Handy–Bessis bounds for the potential 0.5/r − 2r + r² (two dimensions, ℓ = 0)

A particle in two dimensions has H = p² + V(r), with V = 0.5/r − 2r + r² and ħ = 2m = 1. Its angular momentum is ℓ = 0. Bound the lowest level of this sector, E₀.

Bounds, including derived ones, are rounded outwards (lower ones down, upper ones up). Widths and widening factors come from the printed numbers.

The reduced radial function u obeys −u″ + Uu = Eu, with U = −0.25r⁻² + 0.5r⁻¹ − 2r + r², and vanishes at the origin like √r. The lowest state has no node, so μₜ = ∫rᵗ Gu dr, with G = √r, are the moments of a positive measure. For a test function Gh, (H − E)Gh = GR with
  R = −h″ − r⁻¹h′ + (r² − 2r + 0.5r⁻¹ − E)h.
At E = E₀, ∫GRu dr = 0. Taking h = rᵗ gives
  μₜ₊₂ − 2μₜ₊₁ − Eμₜ + 0.5μₜ₋₁ − t²μₜ₋₂ = 0
With μ₀ = 1, in terms of E, μ₁ and μ₋₁,
  μ₂ = E + 2μ₁ − 0.5μ₋₁
  μ₃ = −0.5 + 2E + 4μ₁ + Eμ₁
  μ₄ = 3 + 4E + E² + 7.5μ₁ + 4Eμ₁ − 0.5Eμ₋₁
  μ₅ = 6 + 7E + 4E² + 23μ₁ + 12Eμ₁ + E²μ₁ + 0.25μ₋₁ − Eμ₋₁

Their Hankel matrix must be positive, also when weighted by r⁻¹. For instance,
  μ₂ − μ₁² = E + 2μ₁ − 0.5μ₋₁ − μ₁² ≥ 0
  μ₁μ₃ − μ₂² = −E² − 0.5μ₁ − 2Eμ₁ + Eμ₋₁ + Eμ₁² + 2μ₁μ₋₁ − 0.25μ₋₁² ≥ 0
Where that fails, some h has R > 0, which the integral above forbids at E₀. At E = −0.6,
  h = r² + 400
  h′ = 2r
  h″ = 2
  R = r⁴ − 2r³ + 400.6r² − 799.5r + 236 + 200r⁻¹
R is positive for r > 0, with minimum 19 at r ≈ 1.18. As h > 0 too, the local energy E + R/h exceeds E, and E₀ > −0.6 (Barta).
At E = 1.3,
  h = r⁴ − 12r³ + 47r² − 50r − 27
  h′ = 4r³ − 36r² + 94r − 50
  h″ = 12r² − 72r + 94
  R = r⁶ − 14r⁵ + 69.7r⁴ − 127.9r³ − 10.1r² + 250.5r − 177.9 + 36.5r⁻¹
R is positive for r > 0, with minimum 0.91 at r ≈ 2.46. Here h changes sign at r ≈ 2.83. Kept only where h < 0, so that hR < 0, the test function is a trial state of energy below E, so E₀ < 1.3.
The table has the best bounds found as more moments are used, each with an exactly checked h. Diagonalization guides the search for E. The interval's width is relative to the first excitation energy in this sector, E₁ − E₀ ≈ 2.73.

moments up to | matrix size | E₀ | width | seconds
r² | 2 | ≥ −0.6 | — | 0.02
r⁴ | 3 | ≥ −0.3 | — | 0.03
r⁶ | 4 | [0.17, 1.1] | 0.34 | 0.04
r⁸ | 5 | [0.46, 0.73] | 0.099 | 0.04
r¹⁰ | 6 | [0.46, 0.533] | 0.027 | 0.05
r¹² | 7 | [0.5154, 0.531] | 0.0057 | 0.06
r¹⁴ | 8 | [0.5187, 0.5213] | 9.5×10⁻⁴ | 0.07
r¹⁶ | 9 | [0.51983, 0.52024] | 1.5×10⁻⁴ | 0.07
r²⁰ | 11 | [0.520093, 0.520113] | 7.3×10⁻⁶ | 0.1
r²⁴ | 13 | [0.52010708, 0.52010749] | 1.5×10⁻⁷ | 0.2

With moments up to r⁸: leaving out the matrix weighted by r⁻¹ widens the interval to [0.14, 3.5], by a factor of 12. Any positive factor may multiply both the measure and the test function, which changes the recursion. With moments up to r⁸, and factors scaled to the diagonalized state's size:

factor | E₀ | width
exp(−0.3r) | [0.41, 0.63] | 0.081
exp(−0.8r) | [0.41, 0.553] | 0.052
exp(−2r) | [0.46, 0.58] | 0.044
exp(−0.1r²) | [0.471, 0.557] | 0.032
exp(−0.2r²) | [0.498, 0.5231] | 0.0092
exp(−0.6r²) | ≤ 0.529 | —

With the factor exp(−0.2r²),
  R = −h″ + (0.8r − r⁻¹)h′ + (0.84r² − 2r + 0.8 + 0.5r⁻¹ − E)h
  0.84μₜ₊₂ − 2μₜ₊₁ + [0.8(t + 1) − E]μₜ + 0.5μₜ₋₁ − t²μₜ₋₂ = 0
At E = 0.49,
  h = r⁴ − 6r³ + 6r² + 8r + 20.6
  h′ = 4r³ − 18r² + 12r + 8
  h″ = 12r² − 36r + 12
  R = 0.84r⁶ − 7.04r⁵ + 20.55r⁴ − 21.04r³ − 6.236r² + 24.68r − 13.614 + 2.3r⁻¹
R is positive for r > 0, with minimum 0.027 at r ≈ 1.44. Also h > 0, so E₀ > 0.49.
At E = 0.524,
  h = r⁶ − 9r⁵ + 20r⁴ + 15.9r³ − 19r² − 122r − 234
  h′ = 6r⁵ − 45r⁴ + 80r³ + 47.7r² − 38r − 122
  h″ = 30r⁴ − 180r³ + 240r² + 95.4r − 38
  R = 0.84r⁸ − 9.56r⁷ + 39.876r⁶ − 64.628r⁵ − 18.74r⁴ + 213.0684r³ − 300.254r² + 184.128r − 49.584 + 5r⁻¹
R is positive for r > 0, with minimum 0.045 at r ≈ 1.85. Here h changes sign at r ≈ 4.04, so E₀ < 0.524.

moments up to | E₀ with this factor | width | seconds
r² | ≥ 0.0005 | — | 0.02
r⁴ | [0.05, 0.75] | 0.26 | 0.02
r⁶ | [0.497, 0.72] | 0.082 | 0.03
r⁸ | [0.498, 0.5231] | 0.0092 | 0.04
r¹⁰ | [0.51967, 0.5231] | 0.0013 | 0.04
r¹² | [0.51984, 0.52017] | 1.2×10⁻⁴ | 0.05
r¹⁴ | [0.520097, 0.520134] | 1.4×10⁻⁵ | 0.06
r¹⁶ | [0.5201055, 0.5201081] | 9.5×10⁻⁷ | 0.07
r²⁰ | [0.52010718, 0.52010721] | 1.1×10⁻⁸ | 0.1

E₀ is concave in the coefficient of r² in V, with slope ⟨r²⟩. The same method gives E₀ ≥ 0.4326126 at 0.96 and E₀ ≥ 0.6039778 at 1.04. The chords to E₀ ≤ 0.52010721 at 1 put ⟨r²⟩ in [2.096, 2.188], and diagonalization gives 2.141.

Let E* be the lowest level for ℓ = 1. With test functions r^(3/2) exp(−0.2r²) h,
  R = −h″ + (0.8r − 3r⁻¹)h′ + (0.84r² − 2r + 1.6 + 0.5r⁻¹ − E)h
  0.84μₜ₊₂ − 2μₜ₊₁ + [0.8(t + 2) − E]μₜ + 0.5μₜ₋₁ − t(t + 2)μₜ₋₂ = 0
  μ₂ = (−80 + 50E + 100μ₁ − 25μ₋₁)/42
  μ₃ = (−4525 + 2500E + 2480μ₁ + 1050Eμ₁ + 1900μ₋₁)/882
  μ₄ = (84550 − 1000E + 26250E² − 55025μ₁ + 105000Eμ₁ + 137000μ₋₁ − 13125Eμ₋₁)/18522
At E = 1.33,
  h = r⁴ − 4r³ − 6r² + 11r + 78
  h′ = 4r³ − 12r² − 12r + 11
  h″ = 12r² − 24r − 12
  R = 0.84r⁶ − 5.36r⁵ + 6.43r⁴ + 11.06r³ + 6.3r² − 87.23r + 74.56 + 6r⁻¹
R is positive for r > 0, with minimum 0.16 at r ≈ 1.64. Also h > 0, so E* > 1.33.
At E = 1.56,
  h = r⁴ − 20r³ + 130r² − 200r − 180
  h′ = 4r³ − 60r² + 260r − 200
  h″ = 12r² − 120r + 260
  R = 0.84r⁶ − 18.8r⁵ + 152.44r⁴ − 476.3r³ + 428r² + 557r − 1147.2 + 510r⁻¹
R is positive for r > 0, with minimum 4.1 at r ≈ 2.38. Here h changes sign at r ≈ 3.47, so E* < 1.56.
Moments up to r²⁰ put E* in [1.41457663, 1.41457666], and E* − E₀ in [0.89446942, 0.89446948].